Order of two Bloch levels at Γ in a tetragonal lattice with space group P4₁

A particle in the infinite continuum has H = −∇² + V, with

V = −0.3 C₁ + 0.4 C₂ − 0.3 C₃
C₁ = cos x + cos y
C₂ = sin x sin z − sin y cos z
C₃ = sin(x + y) sin z + sin(x − y) cos z

The coordinates are the phases bᵢ·r of the cell's reciprocal basis, so ∇² = ∂x² + ∂y² + 0.75∂z², with energies in units of ħ²b₁²/2m. Reciprocal vectors G = (h, j, l) have integer entries, and |G|² = h² + j² + 0.75l².

At Bloch vector k = (0, 0, 0), sector A is odd under (x, y, z) → (−y, x, z + π/2). Sector B is even under (−y, x, z + π/2). Bound their lowest levels, E_A and E_B, and Δ = E_B − E_A.

Bounds are rounded outwards (lower ones down, upper ones up). Percentages and bounds on Δ come from the printed numbers.

Term by term V ≥ −(0.3×2 + 0.4×2 + 0.3×2) = −2, and subdividing the cell proves V ≥ v = −0.767.

Sector A has symmetrized waves of kinetic energy 1, 1.75, 1.75, …, of which 16 are needed.

function | kinetic energy t | mean square
f₁ = cos x − cos y | 1 | 1
f₂ = sin x sin z + sin y cos z | 1.75 | 1/2
f₃ = sin x cos z − sin y sin z | 1.75 | 1/2
f₄ = sin(x + y) sin z − sin(x − y) cos z | 2.75 | 1/2
f₅ = sin(x + y) cos z + sin(x − y) sin z | 2.75 | 1/2
f₆ = cos 2z | 3 | 1/2
f₇ = cos 2x − cos 2y | 4 | 1
f₈ = cos x cos 2z + cos y cos 2z | 4 | 1/2
f₉ = cos x sin 2z + cos y sin 2z | 4 | 1/2
f₁₀ = sin 2x sin z + sin 2y cos z | 4.75 | 1/2
f₁₁ = cos(2x + y) − cos(x − 2y) | 5 | 1
f₁₂ = sin(2x + y) sin z − sin(x − 2y) cos z | 5.75 | 1/2
f₁₃ = sin(2x − y) cos z − sin(x + 2y) sin z | 5.75 | 1/2
f₁₄ = cos 2x cos 2z + cos 2y cos 2z | 7 | 1/2
f₁₅ = cos(2x + y) cos 2z + cos(x − 2y) cos 2z | 8 | 1/2
f₁₆ = cos(2x − y) sin 2z + cos(x + 2y) sin 2z | 8 | 1/2

C₁f₁ = (1/2) f₇
C₂f₁ = −(1/2) f₄ − (1/2) f₅ + (1/2) f₁₀
C₃f₁ = −(1/2) f₂ − (1/2) f₃ + (1/2) f₁₂ + (1/2) f₁₃
Vf₁ = 0.15 f₂ + 0.15 f₃ − 0.2 f₄ − 0.2 f₅ − 0.15 f₇ + 0.2 f₁₀ − 0.15 f₁₂ − 0.15 f₁₃
C₁f₂ = (1/2) f₄ + (1/2) f₅ + (1/2) f₁₀
C₂f₂ = −(1/2) f₆ − (1/4) f₇ + (1/4) f₁₄
C₃f₂ = −(1/4) f₁ − (1/4) f₈ + (1/4) f₉ − (1/4) f₁₁ + (1/4) f₁₅ − (1/4) f₁₆
Vf₂ = 0.075 f₁ − 0.15 f₄ − 0.15 f₅ − 0.2 f₆ − 0.1 f₇ + 0.075 f₈ − 0.075 f₉ − 0.15 f₁₀ + 0.075 f₁₁ + 0.1 f₁₄ − 0.075 f₁₅ + 0.075 f₁₆

So f₁ has energy θ = 1, and squared couplings (after normalization) w₂ = 0.15²/2 = 0.01125, w₃ = 0.15²/2 = 0.01125, w₄ = 0.2²/2 = 0.02, w₅ = 0.2²/2 = 0.02, w₇ = 0.15² = 0.0225, w₁₀ = 0.2²/2 = 0.02, w₁₂ = 0.15²/2 = 0.01125 and w₁₃ = 0.15²/2 = 0.01125. Orthogonal to f₁ and f₂, H ≥ t + v ≥ 1.75 − 0.767 = 0.983. So E = 0.851 is a lower bound if the Schur complement of H − E on f₁ and f₂ is nonnegative. Each other function lowers that by at most the product of its couplings over t + v − E, which leaves [[a, b], [b, c]], with
a = 0.149 − 0.01125/0.132 − 0.04/1.132 − 0.0225/2.382 − 0.02/3.132 − 0.0225/4.132 ≥ 0.0071
c = 0.4495 − 0.0225/1.132 − 0.02/1.382 − 0.015625/2.382 − 0.01125/3.132 − 0.005625/3.382 − 0.005/5.382 − 0.005625/6.382 ≥ 0.4015
|b| = |0.075 − 0.03/1.132 − 0.015/2.382 + 0.015/3.132| ≤ 0.047
As a > 0 and ac ≥ b², E_A ≥ 0.851. From above, f₁ + u f₂ has energy (1 + 0.15 u + 0.875 u²)/(1 + 0.5 u²), and u = −0.2 gives E_A ≤ 0.986.

Sector B starts at t = 0, 1, 1.75, …, of which eleven are needed.

function | t | mean square
g₁ = 1 | 0 | 1
g₂ = cos x + cos y | 1 | 1
g₃ = sin x sin z − sin y cos z | 1.75 | 1/2
g₄ = sin x cos z + sin y sin z | 1.75 | 1/2
g₅ = cos x cos y | 2 | 1/4
g₆ = sin(x + y) sin z + sin(x − y) cos z | 2.75 | 1/2
g₇ = sin(x + y) cos z − sin(x − y) sin z | 2.75 | 1/2
g₈ = cos 2x + cos 2y | 4 | 1
g₉ = sin 2x sin z − sin 2y cos z | 4.75 | 1/2
g₁₀ = sin(2x + y) sin z + sin(x − 2y) cos z | 5.75 | 1/2
g₁₁ = sin(2x − y) cos z + sin(x + 2y) sin z | 5.75 | 1/2

C₁g₁ = g₂
C₂g₁ = g₃
C₃g₁ = g₆
Vg₁ = −0.3 g₂ + 0.4 g₃ − 0.3 g₆
C₁g₂ = g₁ + 2 g₅ + (1/2) g₈
C₂g₂ = (1/2) g₆ − (1/2) g₇ + (1/2) g₉
C₃g₂ = (1/2) g₃ + (1/2) g₄ + (1/2) g₁₀ + (1/2) g₁₁
Vg₂ = −0.3 g₁ − 0.15 g₃ − 0.15 g₄ − 0.6 g₅ + 0.2 g₆ − 0.2 g₇ − 0.15 g₈ + 0.2 g₉ − 0.15 g₁₀ − 0.15 g₁₁

Here θ = 0, and w₂ = 0.3² = 0.09, w₃ = 0.4²/2 = 0.08 and w₆ = 0.3²/2 = 0.045. Keeping g₁ and g₂, with E = −0.157 below 1.75 − 0.767:
a = 0.157 − 0.08/1.14 − 0.045/2.14 ≥ 0.0657
c = 1.157 − 0.0225/1.14 − 0.09/1.39 − 0.04/2.14 − 0.0225/3.39 − 0.02/4.14 − 0.0225/5.14 ≥ 1.0379
|b| = |−0.3 + 0.03/1.14 + 0.03/2.14| ≤ 0.2597
As a > 0 and ac ≥ b², E_B ≥ −0.157. From above, g₁ + u g₂ has energy (−0.6 u + u²)/(1 + u²), and u = 0.28 gives E_B ≤ −0.083.

So far −1.143 ≤ Δ ≤ −0.934, which already puts B lower. Now let P project on a sector's n functions of least kinetic energy, listed above or not. Ritz's upper bound ignores the rest. Schur's lower bound keeps the couplings to them, but lowers V to −0.767 among them. Aronszajn's lowers W = V + 0.767 ≥ 0 to WP(PWP)⁻¹PW, and also bounds the second level, which Temple's inequality needs.

sector | n | Ritz (upper) | Schur | Aronszajn | Temple | (upper − best lower)/splitting | time
A | 1 | 1.00 | 0.81 | 0.83 | no bound | 16% | 5 ms
A | 3 | 0.972 | 0.912 | 0.921 | 0.547 | 4.8% | 5 ms
A | 8 | 0.952 | 0.931 | 0.931 | 0.841 | 2.0% | 5 ms
A | 21 | 0.93586 | 0.93559 | 0.93560 | 0.93292 | 0.024% | 7 ms
A | 47 | 0.9356338 | 0.9356246 | 0.9356247 | 0.9354617 | 0.00085% | 11 ms
B | 1 | 0.00 | −0.27 | −0.22 | −0.50 | 21% | 5 ms
B | 4 | −0.115 | −0.134 | −0.133 | −0.156 | 1.7% | 5 ms
B | 10 | −0.1278 | −0.1294 | −0.1293 | −0.1343 | 0.14% | 6 ms
B | 22 | −0.129011 | −0.129076 | −0.129075 | −0.129475 | 0.0060% | 6 ms
B | 50 | −0.12906926 | −0.12907001 | −0.12907000 | −0.12907809 | 7.0×10⁻⁵% | 11 ms

Hence −1.06470380 ≤ Δ ≤ −1.06469396, and B is lower. Among all the levels at this k (uncertified), E_A is band 5 and E_B is band 1.

First-order perturbation theory gives Δ = −1. Second order gives 1 − 0.0225/0.75 − 0.04/1.75 − 0.0225/3 − 0.02/3.75 − 0.0225/4.75 ≈ 0.9296 for A, which is provably too low, by about 0.57% of |Δ|. For B it gives 0 − 0.09/1 − 0.08/1.75 − 0.045/2.75 ≈ −0.1521, which is provably too low, by about 2.2% of |Δ|.

Against E_A ≈ 0.93563, at n = 8 the Ritz value, 0.95150, is 0.01587 too high and the Schur bound, 0.93119, is 0.00444 too low. The omitted part of the state has mean kinetic energy 4.7 and mean potential 0.04 (uncertified), where the bound assumes −0.767. Giving every omitted function the least of their kinetic energies, 4, makes the Schur bound 0.92420, which multiplies its error by 2.6. Using the floor −2 instead makes the Schur bound 0.91596, which multiplies its error by 4.4.